A donor in a parabolic wire and a transverse magnetic field

The confinement has ω_x = 0.5 and ω_z = 0.5, and B = 2 lies along z. In effective atomic units and without spin, H = ½(p + A)² + 0.125x² + 0.125z² − 1/r, with A = (0, 2x, 0). Enclose E, the second level with odd parity under (x, y) → (−x, −y) and even parity under z → −z, in the 3D continuum.

Bounds, including intermediate ones, are rounded outwards (lower ones down, upper ones up). Gaps and percentages come from the printed numbers.

Expanded, H = H₀ − 1/r with H₀ = ½p² + 2.125x² + 0.125z² + 2x p_y. Its normal modes have Ω⁴ − 4.25Ω² = 0, or Ω = 0 and 2.062; Ω = 0.5 along z. So its spectrum in the sector starts at E₀ ≈ 1.281.

Giving 0.027p² to the attraction puts its level n = 2 at −0.125/0.054. Then H₀ − 0.027p² has Ω⁴ − 4.0205Ω² = 0, or Ω = 0 and 2.0051; Ω = 0.48631 along z, so it's at least 1.2457. Together, E ≥ −1.0692.

To prove E ≥ ε, show that H − ε has at most one negative eigenvalue. For a share t of the kinetic energy, write H − ε = [t(p² + λ²)/2 − 1/r] + W. The bracket is diagonal in the Sturmians, which are Coulomb functions with the common exponent λ and ⟨1/r⟩ = 1. Its entries are tλn − 1, with n = radial nodes + ℓ + 1, so only the first few are negative. If W ≥ 0, then W ≥ WP(PWP)⁻¹PW for any projector P (Aronszajn), and with P on a few Sturmians that leaves a finite matrix. For one function φ, with w = ⟨s, Wφ⟩ on each Sturmian s, the determinant changes sign, so that one negative eigenvalue is lifted, if ⟨φ, Wφ⟩ + Σw²/(tλn − 1) < 0. Sturmians left out of a table have w = 0.

Take t = 0.052, λ = 7 and ε = −0.03. Then H₀ − 0.026p² has Ω⁴ − 4.029Ω² = 0, or Ω = 0 and 2.0072; Ω = 0.48683 along z, so it's at least 1.2470. That is at least ε + tλ²/2 = 1.244, so W ≥ 0. For the single Sturmian φ with nℓ, m = 2p, 1,
  Wφ = [13.272/r − 24.47 + 2.125x² + 0.125z² + 2x p_y]φ.
The table has each operator's element between s and φ at λ = 1. By scaling, w is their sum with the weights −24.47/7 ≈ −3.4957, 2.125/7³ ≈ 0.0061953, 0.125/7³ ≈ 3.6443e-4 and 2/7 ≈ 0.28571, plus 13.272 for s = φ.
s (nℓ, m) | overlap | x² | z² | x p_y | w | tλn − 1 | w²/(tλn − 1)
2p, 1 | 2 | 6 | 3 | 1 | 6.605 | −0.272 | −160.4
2p, −1 | 0 | −3 | 0 | 0 | −0.01859 | −0.272 | −0.0013
3p, 1 | −1 | −9 | −9/2 | −1/2 | 3.295 | 0.092 | 118.0
3p, −1 | 0 | 9/2 | 0 | −1/2 | −0.1150 | 0.092 | 0.1438
4p, 1 | 0 | 9√10/5 | 9√10/10 | 0 | 0.03630 | 0.456 | 0.0029
4p, −1 | 0 | −9√10/10 | 0 | √10/10 | 0.07272 | 0.456 | 0.012
4f, 3 | 0 | 6 | 0 | 3/2 | 0.4657 | 0.456 | 0.4756
4f, 1 | 0 | −4√15/5 | 8√15/5 | 0 | −0.01694 | 0.456 | 6.3e-4
4f, −1 | 0 | 2√15/5 | 0 | −√15/10 | −0.1011 | 0.456 | 0.022
5p, 1 | 0 | −3√5/5 | −3√5/10 | 0 | −0.008556 | 0.82 | 8.9e-5
5p, −1 | 0 | 3√5/10 | 0 | 0 | 0.004156 | 0.82 | 2.1e-5
5f, 3 | 0 | −3√2/2 | 0 | 0 | −0.01314 | 0.82 | 2.1e-4
5f, 1 | 0 | √30/5 | −2√30/5 | 0 | 0.005988 | 0.82 | 4.4e-5
5f, −1 | 0 | −√30/10 | 0 | 0 | −0.003393 | 0.82 | 1.4e-5
The last column and ⟨φ, Wφ⟩ = 6.605 add up to −35 < 0. That lifts one of the two negative eigenvalues, so E ≥ −0.03.

Now P takes all Sturmians with n ≤ N. The upper bound is Rayleigh–Ritz's in the same shells, with its own λ, and both are checked in interval arithmetic.
N | functions | λ | t | lower | upper | gap/binding | seconds, given λ
2 | 2 | 7 | 0.052 | −0.03 | 3.9 | 10 | 0.01
3 | 4 | 5.5 | 0.051 | 0.47 | 3.7 | 8.5 | 0.01
4 | 10 | 5.5 | 0.041 | 0.63 | 1.76 | 3.0 | 0.01
6 | 28 | 4 | 0.048 | 0.861 | 1.19 | 0.87 | 0.02
8 | 60 | 4 | 0.047 | 0.874 | 1.01 | 0.36 | 0.03
11 | 140 | 4 | 0.046 | 0.882 | 0.926 | 0.12 | 0.07
15 | 336 | 4 | 0.045 | 0.8916 | 0.9028 | 0.030 | 0.4
17 | 480 | 4 | 0.0445 | 0.8949 | 0.9012 | 0.017 | 2
With E₀ ≈ 1.28078, the binding energy obeys 0.3795 ≤ E₀ − E ≤ 0.3859, and relative gaps use its lower end. The earlier lower bounds fall short of the best upper one by 519% (shared kinetic energy) and 245% (one-function projection).

Keeping only the lowest angular momenta, at N = 11 and the same λ, with t searched afresh:
max ℓ | its weight in ψ at N = 17 (uncertified) | lower | upper
1 | 0.4167 | none found | 2.910
3 | 0.4647 | 0.856 | 1.22
5 | 0.0954 | 0.880 | 1.00
7 | 0.0181 | 0.884 | 0.943

The best Ritz function's moments (uncertified) are ⟨1/r⟩ ≈ 0.479, ⟨x²⟩ ≈ 0.862, ⟨y²⟩ ≈ 3.90, ⟨z²⟩ ≈ 0.870 and ⟨L_z⟩ ≈ −1.03.

Other levels, bounded the same way:
sector | level | lower | upper | level − E ≥ | ≤
even m, even in z | 1 | 0.07985 | 0.08013 | −0.82135 | −0.81477
even m, odd in z | 1 | 1.15149 | 1.15240 | 0.25029 | 0.25750
odd m, odd in z | 1 | 1.3092 | 1.3116 | 0.4080 | 0.4167
odd m, even in z | 1 | 0.6022 | 0.6036 | −0.2990 | −0.2913

Varying B:
B | E₀ | binding at least | at most
1.4 | 0.9933 | 0.2912 | 0.3003
2 | 1.281 | 0.3795 | 0.3859
2.8 | 1.672 | 0.470 | 0.484